Sturmian bounds for H₈⁷⁺ as a piece of the simple cubic lattice

Nuclei 1–8, each of charge 1, are fixed at (0,1,0), (0,1,1), (1,0,0), (1,1,0), (1,1,1), (1,2,0), (1,2,1) and (2,1,1), in units of 1.5. An electron in ℝ³, at distances r₁, …, r₈ from them, has H = −½Δ − 1/r₁ − … − 1/r₈ in atomic units. We enclose its ground energy E.

Bounds are rounded outwards (lower ones down, upper ones up), and the ratios Mv/v up for E's lower bound and down for its upper one. Gaps and percentages of −E come from the printed bounds.

The point group C₂ makes the sites within {1,7}, {2,6}, {3,8} and {4,5} equivalent. The table gives the distances Rᵢⱼ, the potential of the other charges Zⱼ, and ⟨H⟩ (rounded up) in each nucleus's own 1s orbital. Distances, overlaps and matrices are shown rounded, but used unrounded.
site | to 1 | to 2 | to 3 | to 4 | to 5 | to 6 | to 7 | to 8 | Σ Zⱼ/Rᵢⱼ | 1s energy
1 | 0 | 1.5 | 2.12 | 1.5 | 2.12 | 2.12 | 2.60 | 3.35 | 3.43 | −3.69
2 | 1.5 | 0 | 2.60 | 2.12 | 1.5 | 2.60 | 2.12 | 3 | 3.38 | −3.65
3 | 2.12 | 2.60 | 0 | 1.5 | 2.12 | 3 | 3.35 | 2.60 | 3.01 | −3.36
4 | 1.5 | 2.12 | 1.5 | 0 | 1.5 | 1.5 | 2.12 | 2.12 | 4.08 | −4.18
Site 4 gives E ≤ −4.18, and merging all 8 units of charge gives E ≥ −32.

In the inner product of −½Δ + k²/2, k/rᵢ = Σₙ Pᵢₙ/n, where Pᵢₙ projects on the n² Sturmians of shell n about site i (hydrogen orbitals, all with exponent k). So H ≥ −k²/2 exactly when K = Σ ZᵢPᵢₙ/n is at most k (Birman–Schwinger). Past shell N, replacing 1/n by 1/(N+1) raises K and gives a lower bound on E, while replacing it by 0 gives an upper bound. As Σₙ Pᵢₙ = 1, either leaves a finite matrix.

For N = 1, K ≤ 4 + ½Σ ZᵢPᵢ₁, and that sum's nonzero eigenvalues are those of Mᵢⱼ = S(Rᵢⱼ)Zⱼ, with the overlap S(R) = (1+kR)e^(−kR). For a positive v, the top one lies between the least and greatest (Mv)ᵢ/vᵢ (Collatz–Wielandt). At k = 4.6, S(1.5) = 0.0080, S(2.12) = 0.00062 and the rest are under 0.0005. With v = 1 the greatest ratio is 1.034. So K ≤ 4 + 1.034/2 ≤ 4.6, and E ≥ −10.58.
For the upper bound, K ≥ Σ ZᵢPᵢ₁. At k = 1.85, S(1.5) = 0.235, S(2.12) = 0.097, S(2.60) = 0.047, S(3) = 0.025 and S(3.35) = 0.015. Here are M, with its columns summed over equivalent sites, and a v:
M | 1,7 | 2,6 | 3,8 | 4,5 | v | Mv/v
1 | 1.047 | 0.333 | 0.112 | 0.333 | 3 | 1.898
2 | 0.333 | 1.047 | 0.073 | 0.333 | 3 | 1.872
3 | 0.112 | 0.073 | 1.047 | 0.333 | 2 | 1.989
4 | 0.333 | 0.333 | 0.333 | 1.235 | 4 | 1.900
So K reaches 1.872 ≥ 1.85, and E ≤ −1.71125.

More shells, with k tuned, give these bounds in interval arithmetic. Only functions invariant under C₂ are needed, as the ground state is positive.
N | functions | tail 8/(N+1) | lower | upper | gap/(−E) | time
1 | 4 | 4 | −10.2 | −1.7 | 177% | 20 ms
2 | 20 | 8/3 | −5.95 | −2.87 | 64% | 20 ms
3 | 56 | 2 | −5.01 | −3.86 | 24% | 20 ms
4 | 120 | 8/5 | −4.86 | −4.50 | 7.5% | 30 ms
6 | 364 | 8/7 | −4.817 | −4.781 | 0.75% | 0.1 s
8 | 816 | 8/9 | −4.809 | −4.793 | 0.33% | 0.6 s
10 | 1540 | 8/11 | −4.8062 | −4.7985 | 0.16% | 3.6 s
From N = 6 to 10 the gap falls like N^−3.0. The upper bound passes site 4's −4.18 by N = 4. An uncertified Ritz calculation in 380 Gaussians gives −4.8034.

A cut only misprices the weight beyond it. Here, uncertified, are the N = 10 trial state's weights ⟨Pᵢₙ⟩ in percent, the Gaussians' ⟨1/rᵢ⟩ = −∂E/∂Zᵢ, and the same derivative of the N = 2 lower bound.
site | n=1 | 2 | 3 | 4 | 5 | 6 | n>6 | ⟨1/rᵢ⟩ | at N=2
1 | 5.9 | 18.6 | 33.6 | 29.0 | 9.7 | 1.5 | 1.7 | 0.661 | 1.21
2 | 5.4 | 17.9 | 33.9 | 30.5 | 9.9 | 0.8 | 1.6 | 0.652 | 1.19
3 | 1.9 | 9.1 | 25.7 | 35.5 | 21.0 | 4.5 | 2.3 | 0.533 | 1.06
4 | 24.1 | 36.4 | 27.9 | 9.4 | 1.1 | 0.4 | 0.7 | 0.998 | 1.56
So ⟨−½Δ⟩ ≈ −4.803 + 2×0.661 + 2×0.652 + 2×0.533 + 2×0.998 ≈ 0.89. Cutting only some sites from 8 shells to 2 drops the lower bound from −4.809 to −5.117 for {3,8} (6.4% of −E), −4.998 for {2,6} (3.9%), −4.996 for {1,7} (3.9%) and −4.863 for {4,5} (1.1%).

Multiplying every length by t, at N = 8, with the nuclear repulsion U ≥ 13.90/t:
t | E | gap/(−E) | E + U at least
0.25 | [−13.2378, −13.2309] | 0.052% | 42.3
0.5 | [−8.2529, −8.2433] | 0.12% | 19.5
0.75 | [−6.056, −6.043] | 0.22% | 12.4
1 | [−4.809, −4.793] | 0.33% | 9.09
1.25 | [−4.004, −3.984] | 0.50% | 7.11
1.5 | [−3.441, −3.416] | 0.73% | 5.82
2 | [−2.709, −2.669] | 1.5% | 4.24
E rises with t (Lieb–Simon), so each row's lower bound holds out to the next, starting from −32 at t = 0. That keeps E + U above hydrogen's −0.5 for all t ≤ 2.